Rydberg blockade on an 11-site patch of the kagome lattice, at detuning Δ = 4

11 atoms sit on a triangular grid of spacing 1 (dots are empty):
 1   2   3   .   .
   .   .   4   .
 .   5   6   7   .
   .   8   .   .
 .   .   9  10  11
A radius of 1.9 blockades 20 pairs: 1–2, 2–3, 2–4, 2–5, 3–4, 3–6, 4–5, 4–6, 4–7, 5–6, 5–8, 6–7, 6–8, 6–9, 7–8, 7–10, 8–9, 8–10, 9–10, 10–11. No such pair may be doubly excited. In units of half the Rabi frequency, H = −Σ σˣᵢ − Δk on the allowed configurations, where k counts excited atoms and Δ = 4. Bound the lowest energy E₀.

Bounds, including those on Hψ/ψ, ⟨k⟩ and the cliques' levels, are rounded outwards (lower ones down, upper ones up). Widths come from the printed bounds.

Keeping the blockade only inside the cliques {1}, {2,4,5}, {3}, {6,9}, {7,8,10}, {11} enlarges the space, which can only lower the energy. Each clique is then a superatom whose drive grows as √size, with lowest level −(4 + √(16 + 4×3))/2 > −4.646, −(4 + √(16 + 4×2))/2 > −4.45 and −(4 + √(16 + 4×1))/2 > −4.237, so E₀ ≥ −2×4.646 − 4.45 − 3×4.237 = −26.453.

Off-diagonal elements are ≤ 0, so E₀ ≥ min Hψ/ψ for any ψ > 0 (Barta). The N(k) configurations with k excitations leave at most F(k) atoms free to be excited. Take ψ = 2.4ᵏ. Then Hψ/ψ (last column) is lowest for an excited set that leaves the most free:
k | N | such a set | its free atoms | F | −k/2.4 − 4k − 2.4F ≥
0 | 1 | {} | {1…11} | 11 | −26.4
1 | 11 | {1} | {3…11} | 9 | −26.02
2 | 35 | {1,11} | {3…9} | 7 | −25.64
3 | 40 | {1,3,5} | {7,9,10,11} | 4 | −22.85
4 | 20 | {1,3,5,7} | {9,11} | 2 | −22.47
5 | 6 | {1,3,5,7,9} | {11} | 1 | −24.49
6 | 1 | {1,3,5,7,9,11} | {} | 0 | −26.5
So this ψ gives E₀ ≥ −26.50. From above, ψ = 4.8ᵏ weights the rows by N×23.04ᵏ, mostly k = 4 (2.9%), k = 5 (20.0%) and k = 6 (76.8%). The unrounded weights give ⟨k⟩ ≥ 5.734, so E₀ ≤ −(4 + 2/4.8)⟨k⟩ ≤ −25.32.

Now let ψ be any function of k. Barta gives E₀ ≥ −25.43 if every ratio r(k) = ψ(k+1)/ψ(k) has F(k)r(k) ≤ 25.43 − 4k − k/r(k−1). Rounding each down:
  r(0) = 25.43/11 → 2.311
  r(1) = (25.43 − 4 − 1/2.311)/9 → 2.333
  r(2) = (25.43 − 8 − 2/2.333)/7 → 2.367
  r(3) = (25.43 − 12 − 3/2.367)/4 → 3.04
  r(4) = (25.43 − 16 − 4/3.04)/2 → 4.057
  r(5) = (25.43 − 20 − 5/4.057)/1 → 4.197
and finally 25.43 − 24 − 6/4.197 ≈ 0.00041 ≥ 0. This is a tridiagonal eigenproblem with squared off-diagonals (k+1)F(k) = 11, 18, 21, 16, 10, 6. Rayleigh's upper bound replaces F(k) by its mean (k+1)N(k+1)/N(k), giving 11, 2²×35/11 ≈ 12.7, 3²×40/35 ≈ 10.3, 4²×20/40 ≈ 8.00, 5²×6/20 ≈ 7.50, 6²×1/6 ≈ 6.00.

Or each excited atom brings its own factor:
atoms | neighbours | factor | true occupation ≈
1, 11 | 1: {2} | 4.06 | 0.95
3, 9 | 3: {2,4,6} | 4.06 | 0.95
2, 10 | 2: {1,3,4,5} | 0.22 | <0.0001
5, 7 | 5: {2,4,6,8} | 4.06 | 0.95
4, 8 | 4: {2,3,5,6,7} | 0.22 | <0.0001
6 | 6: {3,4,5,7,8,9} | 0.22 | <0.0001
Of the 114 configurations, none is worse than the first of these three:
  {2,6,10} excited, none free: −12 − 3/0.22 ≥ −25.637
  {1,4,8,11} excited, none free: −16 − 2/4.06 − 2/0.22 ≥ −25.584
  {1,3,5,7,9,11} excited, none free: −24 − 6/4.06 ≥ −25.478
So E₀ ≥ −25.637, against −26.50 with one factor.

Barta's and Rayleigh's bounds, each optimized separately, with parameters counted after symmetry and widths relative to the 1.416476 that driving provably gains below −24:
  ψ(k), from the two tridiagonal eigenvalues (6 parameters): [−25.4296, −25.3396], 6.4%
  a factor per excited atom (6 parameters): [−25.4776, −25.4164], 4.3%
  × a function of k (11 parameters): [−25.41707, −25.41647], 0.042%
  × a factor per free atom (16 parameters): [−25.41658, −25.41647], 0.0078%
  × pair factors at distance 2 in the blockade graph (26 parameters): [−25.416482, −25.416476], <0.001%
  eigenvector (all 114 configurations): [−25.416477, −25.416476]

Eigenvectors also give E₀ ≥ −24.0002 at Δ = 3.75 and −26.8413 at 4.25. By concavity in Δ, the ground state's ⟨k⟩ lies between 4(25.416476 − 24.0002) = 5.665104 and 4(26.8413 − 25.416476) = 5.699296. So a measurement finds the one maximum independent set with probability ≥ ⟨k⟩ − 5 ≥ 0.665104 (numerically 0.72).